Particular solutions in a convex pentagon

The vertices are A(0, 0), B(3, 0), C(4, 2), D(2, 2) and E(0, 1), anticlockwise. Enclose the lowest eigenvalues of the continuum −∇² with hard walls.

Bounds are rounded outwards (lower ones down, upper ones up), and the relative error ε is rounded up.

In polar coordinates about a corner, with θ = 0 on the next side and continuous across the polygon, write [ν] = J_ν(1.99r) sin νθ. If ν is a multiple of 180°/angle, this vanishes on both adjacent sides. The sum u of the terms below solves −∇²u = 1.99²u exactly, and is fitted to be small on the walls. Every fit starts from an accurate finite-element estimate of the level.

corner | angle | terms | r, θ at (2.2, 1) | value there
A | 90° | −0.88[2] + 0.94[4] | 2.417, 24.4° | 0.2778
B | 116.57° | 1.94[1.544] − 2.66[3.088] − 0.42[4.633] | 1.281, 65.2° | 1.2083
C | 63.43° | −2.68[2.838] − 0.56[5.675] | 2.059, 29.1° | −1.1818
D | 153.43° | 0.84[1.173] + 0.73[2.346] − 2.99[3.519] − 0.15[4.693] + 3.5[5.866] | 1.020, 74.7° | 0.6983
E | 116.57° | 0.25[1.544] + 1.3[3.088] + 2.79[4.633] | 2.200, 90.0° | 0.0001

side | u at its midpoint, corner by corner | proved bound on its size along the side
AB | 0.25833 − 0.04775 − 0.21054 = 0.00004 | 0.0062
BC | 0.2061 − 1.0580 + 0.8560 = 0.0041 | 0.0088
CD | 0.3046 − 0.8998 + 0.5923 = −0.0029 | 0.013
DE | −0.5083 + 0.6744 − 0.1802 = −0.0141 | 0.017
EA | −0.1022 + 0.4217 − 0.3175 = 0.0020 | 0.0083

On the disc of radius 0.95 about (2.2, 1), the angular mean of u is 1.003 J₀(1.99r), whose square integrates to 1.003²π×0.95²(J₀² + J₁²), with J₀ = 0.287 and J₁ = 0.581 at the rim. So ‖u‖ ≥ 1.09. Then ε = (wall maximum)√area/‖u‖ ≤ 0.017√6/1.09 ≤ 0.039, and Moler–Payne puts a level between 1.99²/(1 ± ε), in [3.81, 4.13]. It is λ₁, since finite elements prove λ₂ ≥ 7.05. Longer sums, with the wavenumber refitted, give:

terms | relative error ε | lower | upper | time
16 | 0.021 | 3.88 | 4.06 | 0.2 s
24 | 0.00077 | 3.9642 | 3.9704 | 0.3 s
32 | 3.6×10⁻⁵ | 3.96712 | 3.96742 | 0.4 s
40 | 1.8×10⁻⁶ | 3.967264 | 3.967279 | 0.4 s
48 | 1.6×10⁻⁷ | 3.9672706 | 3.9672720 | 0.5 s

With one corner left out and all 32 terms placed at the others, ε is 0.032 without D (ν = 1.173), 0.013 without B (ν = 1.544), 0.0041 without E (ν = 1.544), 8.4×10⁻⁵ without C (ν = 2.838) and 5.9×10⁻⁵ without A (ν = 2).

Higher levels are enclosed in the same way, and numbered by finite-element bounds on their neighbours.

level | the one before ≤ | the next ≥ | ε, 48 terms | enclosure
2 | 3.97 | 10.8 | 8.2×10⁻⁷ | 7.118654 to 7.118667
3 | 7.12 | 12.2 | 3.5×10⁻⁶ | 11.022587 to 11.022665
4 | 11.1 | 15.5 | 1.5×10⁻⁶ | 12.411892 to 12.411930